A strict-correlation bound on the ground state of four electrons hopping on 8 sites of a honeycomb lattice

A finite lattice model has four spin-polarized electrons, at most one per site. Along two unit vectors at 60°, the sites are A (3,0), B (3,1), C (1,2), D (2,2), E (4,2), F (0,3), G (2,3), H (3,3):

     A
      B
   C D   E
  F   G H

The Coulomb pair energy 120/r is rounded to w = 120, 69, 60, 45, 40, 33 at squared distances r² = 1, 3, 4, 7, 9, 13. An attraction −w to E (−170 on the site itself) gives the rounded site energies v = A −45, B −69, C −40, D −60, E −170, F −33, G −69, H −120. With n_i counting the particles on site i, the Hamiltonian is Ĥ = T + Σ v_i n_i + W, where W is the total repulsion and T hops with amplitude −t = −20 along the bonds AB, BD, CD, CF, DG, EH, GH. E₀ is its lowest eigenvalue.

Bounds are rounded outwards (lower ones down, upper ones up). Gaps come from the printed numbers.

The pair energies are
    B  C   D  E   F   G   H
A 120 60  69 45  40  45  40
B     69 120 69  45  69  60
C        120 40 120  69  45
D            60  69 120  69
E                33  69 120
F                    60  40
G                       120

Upper bounds. Without hopping, the best configuration (list of occupied sites) is AEFH, with repulsion 45 + 40 + 40 + 33 + 120 + 40 = 318 and site energy −368, so E₀ ≤ −50. A trial vector from diagonalizing 70 states gives E₀ ≤ −87.04, with ⟨n⟩ = A 0.74, B 0.24, C 0.24, D 0.05, E 0.99, F 0.74, G 0.28, H 0.71 (rounding makes them total 3.99). Gaps are relative to the 37.04 that hopping gains.

Lower bounds. For any potential u, Ĥ = (T + Σ (v_i + u_i) n_i) + (W − Σ u_i n_i). The first part describes free fermions, and is at least the sum of its lowest filled levels, which are rounded down here. The second is classical, and is at least its minimum over the 70 configurations.
1. Take u = 0. The filled levels sum to −177.46 − 121.02 − 96.43 − 72.57 = −467.48. The classical minimum is 292, at AEFG. So E₀ ≥ −175.48 (gap 239%).
2. Take u = −v, which leaves bare hopping. The filled levels sum to −40.58 − 26.43 − 20.00 − 7.47 = −94.48. The classical minimum is 318 − 368 = −50, at AEFH. So E₀ ≥ −144.48 (gap 155%).
3. Take the mean field of the trial occupations, Σ_{j≠i} w_ij ⟨n_j⟩, rounded and shifted: u = (11, 124, 96, 151, 40, 0, 119, 89). The filled levels sum to −133.97 − 38.47 − 37.43 − 32.01 = −241.88. The classical minimum is 432 − 428 = 4, at BCGH. So E₀ ≥ −237.88 (gap 407%).
4. Maximize over u, which is Kohn–Sham theory with the strictly correlated functional, and round: u = (12, 61, 32, 85, 76, 0, 61, 87). The filled levels sum to −100.37 − 48.31 − 44.09 − 39.98 = −232.75. The classical minimum is 350 − 207 = 143, at ACEH (tied with ADEF, ADEH, ADFH, AEFG, AEFH, BEFH and DEFH). So E₀ ≥ −89.75 (gap 7.3%).

Before u is rounded, mixtures of the free ground states and of the classical minima share one density, A 0.70, B 0.28, C 0.28, D 0.09, E 0.98, F 0.70, G 0.33, H 0.65 (uncertified; rounding makes them total 4.01). The determinant of the filled levels is itself a trial state, with energy at most −85.0. The gap of 2.71 has two sources: the trial vector lies 1.02 above step 4's sum of levels and 1.69 above its classical minimum. Eight of the vector's likeliest configurations are
configuration | repulsion W | Σu | W − Σu above its minimum | probability
AEFH | 45 + 40 + 40 + 33 + 120 + 40 = 318 | 175 | 0 | 0.369
AEFG | 45 + 40 + 45 + 33 + 69 + 60 = 292 | 149 | 0 | 0.155
BEFH | 69 + 45 + 60 + 33 + 120 + 40 = 367 | 224 | 0 | 0.134
ACEH | 60 + 45 + 40 + 40 + 45 + 120 = 350 | 207 | 0 | 0.134
BEFG | 69 + 45 + 69 + 33 + 69 + 60 = 345 | 198 | 4 | 0.048
ACEG | 60 + 45 + 45 + 40 + 69 + 69 = 328 | 181 | 4 | 0.048
BCEH | 69 + 69 + 60 + 40 + 45 + 120 = 403 | 256 | 4 | 0.042
ADEF | 69 + 45 + 40 + 60 + 69 + 33 = 316 | 173 | 0 | 0.014

Changing the hopping, with u optimized anew and each gap relative to that hopping's gain:
t | E₀ ≥, with u = 0 | E₀ ≥, best u | E₀ ≤ | gap
2 | −137.0 | −50.47857 | −50.47801 | 0.12%
8 | −146.4 | −57.365 | −57.233 | 1.8%
20 | −175.5 | −89.75 | −87.04 | 7.3%
80 | −413.2 | −341.99 | −325.28 | 6.1%
200 | −965.5 | −898.68 | −873.10 | 3.1%